Handy–Bessis bounds for the well x⁶ − x⁵ + 0.5x³ + 5x² + 0.1x

A particle on the whole line has H = p² + V, with V = x⁶ − x⁵ + 0.5x³ + 5x² + 0.1x and ħ = 2m = 1. Bound the lowest level, E₀.

Bounds, including derived ones, are rounded outwards (lower ones down, upper ones up). Widths come from the printed numbers.

The lowest state has no node, so μₜ = ∫xᵗψ dx are the moments of a positive measure. For a test function h, (H − E)h = R with
  R = −h″ + (x⁶ − x⁵ + 0.5x³ + 5x² + 0.1x − E)h.
At E = E₀, ∫Rψ dx = 0. Taking h = xᵗ gives
  μₜ₊₆ − μₜ₊₅ + 0.5μₜ₊₃ + 5μₜ₊₂ + 0.1μₜ₊₁ − Eμₜ − t(t − 1)μₜ₋₂ = 0
With μ₀ = 1, in terms of E, μ₁, μ₂, μ₃, μ₄ and μ₅,
  μ₆ = E − 0.1μ₁ − 5μ₂ − 0.5μ₃ + μ₅
  μ₇ = E − 0.1μ₁ + Eμ₁ − 5.1μ₂ − 5.5μ₃ − 0.5μ₄ + μ₅
  μ₈ = 2 + E − 0.1μ₁ + Eμ₁ − 5.1μ₂ + Eμ₂ − 5.6μ₃ − 5.5μ₄ + 0.5μ₅
  μ₉ = 2 + 0.5E + 5.95μ₁ + Eμ₁ − 2.6μ₂ + Eμ₂ − 5.35μ₃ + Eμ₃ − 5.6μ₄ − 5μ₅

Their Hankel matrix must be positive. For instance,
  μ₄μ₆ − μ₅² = Eμ₄ − 0.1μ₁μ₄ − 5μ₂μ₄ − 0.5μ₃μ₄ + μ₄μ₅ − μ₅² ≥ 0
Where that fails, some h has R > 0, which the integral above forbids at E₀. At E = 1.4,
  h = x⁴ − 3x² + 4
  h″ = 12x² − 6
  R = x¹⁰ − x⁹ − 3x⁸ + 3.5x⁷ + 9x⁶ − 5.4x⁵ − 16.4x⁴ + 1.7x³ + 12.2x² + 0.4x + 0.4
R is positive, with minimum 0.40 at x ≈ −0.0165. As h > 0 too, the local energy E + R/h exceeds E, and E₀ > 1.4 (Barta).
At E = 2.8,
  h = x⁶ − 6x⁴ − 0.3x³ + 14x² + 0.8x − 11.2
  h″ = 30x⁴ − 72x² − 1.8x + 28
  R = x¹² − x¹¹ − 6x¹⁰ + 6.2x⁹ + 19.3x⁸ − 16.1x⁷ − 44.95x⁶ + 16.1x⁵ + 57.17x⁴ + 0.64x³ − 23.12x² − 1.56x + 3.36
R is positive, with minimum 0.21 at x ≈ 0.493. Here h changes sign at x ≈ −1.34 and 1.21. Kept only where h < 0, so that hR < 0, the test function is a trial state of energy below E, so E₀ < 2.8.
The table has the best bounds found as more moments are used, each with an exactly checked h. Diagonalization guides the search for E. The interval's width is relative to the first excitation energy, E₁ − E₀ ≈ 5.03.

moments up to | matrix size | E₀ | width | seconds
x⁶ | 4 | ≥ −0.1 | — | 0.02
x⁸ | 5 | ≥ −0.1 | — | 0.02
x¹⁰ | 6 | ≥ 1.6 | — | 0.02
x¹² | 7 | [1.6, 2.71] | 0.22 | 0.03
x¹⁴ | 8 | [2.26, 2.68] | 0.083 | 0.03
x¹⁶ | 9 | [2.26, 2.390] | 0.026 | 0.05
x²⁰ | 11 | [2.341, 2.3595] | 0.0037 | 0.07
x²⁴ | 13 | [2.3538, 2.35524] | 2.9×10⁻⁴ | 0.1
x²⁸ | 15 | [2.35489, 2.355006] | 2.3×10⁻⁵ | 0.1
x³² | 17 | [2.354956, 2.3549746] | 3.7×10⁻⁶ | 0.2
x⁴⁰ | 21 | [2.35497052, 2.35497063] | 2.2×10⁻⁸ | 0.4

Any positive factor may multiply both the measure and the test function, which changes the recursion. With moments up to x¹⁴, and factors scaled to the diagonalized state's size:

factor | E₀ | width
exp(−0.5x²) | [2.334, 2.390] | 0.011
exp(−1.3x²) | [2.348, 2.365] | 0.0034
exp(−3x²) | [1.6, 2.47] | 0.17
exp(−0.5x⁴) | ≤ 2.64 | —
exp(−x⁴) | ≤ 2.44 | —
exp(−3x⁴) | ≤ 2.75 | —

With the factor exp(−1.3x²),
  R = −h″ + 5.2xh′ + (x⁶ − x⁵ + 0.5x³ − 1.76x² + 0.1x + 2.6 − E)h
  μₜ₊₆ − μₜ₊₅ + 0.5μₜ₊₃ − 1.76μₜ₊₂ + 0.1μₜ₊₁ + [2.6(2t + 1) − E]μₜ − t(t − 1)μₜ₋₂ = 0
At E = 2.23,
  h = x² − 0.2x + 6
  h′ = 2x − 0.2
  h″ = 2
  R = x⁸ − 1.2x⁷ + 6.2x⁶ − 5.5x⁵ − 1.86x⁴ + 3.452x³ + 0.19x² − 0.514x + 0.22
R is positive, with minimum 0.15 at x ≈ 0.237. Also h > 0, so E₀ > 2.23.
At E = 2.5,
  h = x⁴ − 0.4x³ − x² − 9
  h′ = 4x³ − 1.2x² − 2x
  h″ = 12x² − 2.4x − 2
  R = x¹⁰ − 1.4x⁹ − 0.6x⁸ + 1.5x⁷ − 10.96x⁶ + 9.304x⁵ + 22.62x⁴ − 10.88x³ − 6.66x² + 1.5x + 1.1
R is positive, with minimum 0.35 at x ≈ 0.536. Here h changes sign at x ≈ −1.77 and 2.01, so E₀ < 2.5.

moments up to | E₀ with this factor | width | seconds
x⁶ | ≥ 1.3 | — | 0.02
x⁸ | [2.26, 3.1] | 0.17 | 0.03
x¹⁰ | [2.26, 2.45] | 0.038 | 0.04
x¹² | [2.29, 2.367] | 0.015 | 0.04
x¹⁴ | [2.348, 2.365] | 0.0034 | 0.04
x¹⁶ | [2.3539, 2.3598] | 0.0012 | 0.04
x²⁰ | [2.35454, 2.35512] | 1.2×10⁻⁴ | 0.08
x²⁴ | [2.354953, 2.355007] | 1.1×10⁻⁵ | 0.1
x²⁸ | [2.3549676, 2.3549725] | 9.7×10⁻⁷ | 0.1
x³² | [2.35497039, 2.35497080] | 8.2×10⁻⁸ | 0.2

Together, these bounds put E₀ in [2.35497052, 2.35497063]. E₀ is concave in the coefficient of x² in V, with slope ⟨x²⟩. The same method gives E₀ ≥ 2.2541165 at 4.5 and E₀ ≥ 2.4524139 at 5.5. The chords to E₀ ≤ 2.35497063 at 5 put ⟨x²⟩ in [0.1948, 0.2018], and diagonalization gives 0.1982.

Perturbation theory about the oscillator 6.76x², whose lowest state is exp(−1.3x²), multiplies that state by 1 + h₁ + h₂ + …, with
  h₁ = (360x + 61107x² + 9100x³ − 24375x⁴ + 20280x⁵ − 16900x⁶)/527280
Its partial sums, of the terms as rounded, compare with the best bounds on E₀ as follows.

order | energy term | sum | (sum − nearer bound)/(E₁ − E₀)
0 and 1 | ≈ 2.36822 | 2.36822 | 0.0026
2 | ≈ −0.02214 | 2.34608 | −0.0018
3 | ≈ 0.02745 | 2.37353 | 0.0037
4 | ≈ −0.07710 | 2.29643 | −0.012
5 | ≈ 0.32501 | 2.62144 | 0.053
6 | ≈ −1.93147 | 0.68997 | −0.33

Let E* be the lowest level for V = x⁶ − 0.5x⁵ + 0.5x³ + 5x² + 0.1x. With test functions exp(−1.3x²) h,
  R = −h″ + 5.2xh′ + (x⁶ − 0.5x⁵ + 0.5x³ − 1.76x² + 0.1x + 2.6 − E)h
  μₜ₊₆ − 0.5μₜ₊₅ + 0.5μₜ₊₃ − 1.76μₜ₊₂ + 0.1μₜ₊₁ + [2.6(2t + 1) − E]μₜ − t(t − 1)μₜ₋₂ = 0
  μ₆ = −2.6 + E − 0.1μ₁ + 1.76μ₂ − 0.5μ₃ + 0.5μ₅
  μ₇ = −1.3 + 0.5E − 7.85μ₁ + Eμ₁ + 0.78μ₂ + 1.51μ₃ − 0.5μ₄ + 0.25μ₅
  μ₈ = 1.35 + 0.25E − 3.925μ₁ + 0.5Eμ₁ − 12.61μ₂ + Eμ₂ + 0.655μ₃ + 1.51μ₄ − 0.375μ₅
At E = 2.2,
  h = x² − 0.2x + 6
  h′ = 2x − 0.2
  h″ = 2
  R = x⁸ − 0.7x⁷ + 6.1x⁶ − 2.5x⁵ − 1.86x⁴ + 3.452x³ + 0.22x² − 0.52x + 0.4
R is positive, with minimum 0.32 at x ≈ −0.579. Also h > 0, so E* > 2.2.
At E = 2.47,
  h = x⁴ − 0.8x² + 0.3x − 8.5
  h′ = 4x³ − 1.6x + 0.3
  h″ = 12x² − 1.6
  R = x¹⁰ − 0.5x⁹ − 0.8x⁸ + 1.2x⁷ − 10.41x⁶ + 3.95x⁵ + 22.488x⁴ − 4.858x³ − 5.434x² + 0.749x + 0.495
R is positive, with minimum 0.068 at x ≈ −0.330. Here h changes sign at x ≈ −1.85 and 1.80, so E* < 2.47.
Moments up to x³² put E* in [2.35757087, 2.35757118], and E* − E₀ in [0.00260024, 0.00260066].